Testing seven moments of three qubits

X, Y, Z are Pauli matrices. Does any state have these means?
  (a) ⟨X₂X₃⟩ = 0.4, ⟨X₂Z₃⟩ = 0.4, ⟨Y₁Y₂X₃⟩ = −0.4, ⟨Y₁Y₂Z₃⟩ = 0.8, ⟨Z₁Y₂Y₃⟩ = −0.2, ⟨Z₁Z₂X₃⟩ = −0.5, ⟨Z₁Z₂Z₃⟩ = 0
  (b) ⟨X₂X₃⟩ = −0.2, ⟨X₂Z₃⟩ = −0.8, ⟨Y₁Y₂X₃⟩ = −0.4, ⟨Y₁Y₂Z₃⟩ = 0.4, ⟨Z₁Y₂Y₃⟩ = −0.2, ⟨Z₁Z₂X₃⟩ = 0, ⟨Z₁Z₂Z₃⟩ = −0.2
  (c) ⟨X₂X₃⟩ = 0.5, ⟨X₂Z₃⟩ = 0.5, ⟨Y₁Y₂X₃⟩ = 0.7, ⟨Y₁Y₂Z₃⟩ = 0.1, ⟨Z₁Y₂Y₃⟩ = 0.5, ⟨Z₁Z₂X₃⟩ = 0, ⟨Z₁Z₂Z₃⟩ = −0.5
  (d) ⟨X₂X₃⟩ = −0.2, ⟨X₂Z₃⟩ = −0.7, ⟨Y₁Y₂X₃⟩ = 0.1, ⟨Y₁Y₂Z₃⟩ = −0.4, ⟨Z₁Y₂Y₃⟩ = −0.5, ⟨Z₁Z₂X₃⟩ = 0.7, ⟨Z₁Z₂Z₃⟩ = −0.8

(a) For A = x₁·Z₁X₂ + x₂·iX₁Y₂ + x₃·Z₁X₃ + x₄·Z₁Z₃ + x₅·iZ₂Y₃ with real x, every state has ⟨A†A⟩ = xᵀMx ≥ 0. Here Mᵢⱼ is the real part of ⟨Oᵢ†Oⱼ⟩, for the operators O in A:
  M₁₁ = 1; M₁₂ = 0; M₁₃ = ⟨X₂X₃⟩; M₁₄ = ⟨X₂Z₃⟩; M₁₅ = ⟨Z₁Y₂Y₃⟩
  M₂₂ = 1; M₂₃ = −⟨Y₁Y₂X₃⟩; M₂₄ = −⟨Y₁Y₂Z₃⟩; M₂₅ = 0
  M₃₃ = 1; M₃₄ = 0; M₃₅ = −⟨Z₁Z₂Z₃⟩
  M₄₄ = 1; M₄₅ = ⟨Z₁Z₂X₃⟩
  M₅₅ = 1
With the given numbers, M = [[1, 0, 0.4, 0.4, −0.2], [0, 1, 0.4, −0.8, 0], [0.4, 0.4, 1, 0, 0], [0.4, −0.8, 0, 1, −0.5], [−0.2, 0, 0, −0.5, 1]]. No principal 2 × 2 minor is negative. Completing squares,
  10xᵀMx = (2/5)(5x₂ + 2x₃ − 4x₄)² + (1/10)(−2x₁ − 5x₄ + 10x₅)² + (1/110)(30x₁ + 32x₃ + 11x₄)² + (26/165)(3x₁ − 10x₃)² − (50/3)x₃².

The squared forms are independent, so a negative coefficient makes xᵀMx negative for some x, and no state has these means. For example, A = Z₁X₂ − 3iX₁Y₂ + Z₁X₃ − 4Z₁Z₃ − 2iZ₂Y₃ demands 31 + 2⟨X₂X₃⟩ − 8⟨X₂Z₃⟩ − 4⟨Z₁Y₂Y₃⟩ + 6⟨Y₁Y₂X₃⟩ − 24⟨Y₁Y₂Z₃⟩ + 4⟨Z₁Z₂Z₃⟩ + 16⟨Z₁Z₂X₃⟩ ≥ 0, but 31 + 2·0.4 − 8·0.4 − 4·(−0.2) + 6·(−0.4) − 24·0.8 + 16·(−0.5) = −0.2.

(b) With the given numbers, M = [[1, 0, −0.2, −0.8, −0.2], [0, 1, 0.4, −0.4, 0], [−0.2, 0.4, 1, 0, 0.2], [−0.8, −0.4, 0, 1, 0], [−0.2, 0, 0.2, 0, 1]]. Completing squares,
  5xᵀMx = (1/5)(5x₂ + 2x₃ − 2x₄)² + (1/5)(−x₁ + x₃ + 5x₅)² + (4/25)(−x₁ + 5x₃ + x₄)² + (4/725)(29x₁ − 24x₄)² + (25/29)x₄².

No square has a negative coefficient, which proves nothing by itself. But the means are those of 2|↑↑↑⟩ − 2|↑↓↑⟩ − |↓↑↑⟩ + |↓↓↓⟩ (with Z = 1 on ↑), of squared norm 10.

(c) With the given numbers, M = [[1, 0, 0.5, 0.5, 0.5], [0, 1, −0.7, −0.1, 0], [0.5, −0.7, 1, 0, 0.5], [0.5, −0.1, 0, 1, 0], [0.5, 0, 0.5, 0, 1]]. Completing squares,
  10xᵀMx = (5/2)(x₁ + x₃ + 2x₅)² + (5/6)(3x₁ + x₃ + 2x₄)² + (1/10)(10x₂ − 7x₃ − x₄)² + (1/1590)(53x₃ − 71x₄)² + (180/53)x₄².

The means pass, and are those of |↑↑↓⟩ − |↑↓↑⟩ − 2|↑↓↓⟩ − 3|↓↑↑⟩ − |↓↓↑⟩ − 2|↓↓↓⟩, of squared norm 20.

(d) With the given numbers, M = [[1, 0, −0.2, −0.7, −0.5], [0, 1, −0.1, 0.4, 0], [−0.2, −0.1, 1, 0, 0.8], [−0.7, 0.4, 0, 1, 0.7], [−0.5, 0, 0.8, 0.7, 1]]. Completing squares,
  10xᵀMx = (1/10)(10x₂ − x₃ + 4x₄)² + (1/10)(10x₁ − 2x₃ − 7x₄ − 5x₅)² + (1/14)(−2x₃ + 7x₄ + 7x₅)² + 4(2x₃ + x₅)² − (95/14)x₃².

No state has these means: A = iX₁Y₂ − 2Z₁X₃ − 2Z₁Z₃ + 2iZ₂Y₃ demands 13 + 4⟨Y₁Y₂X₃⟩ + 4⟨Y₁Y₂Z₃⟩ + 8⟨Z₁Z₂Z₃⟩ − 8⟨Z₁Z₂X₃⟩ ≥ 0, but 13 + 4·0.1 + 4·(−0.4) + 8·(−0.8) − 8·0.7 = −0.2.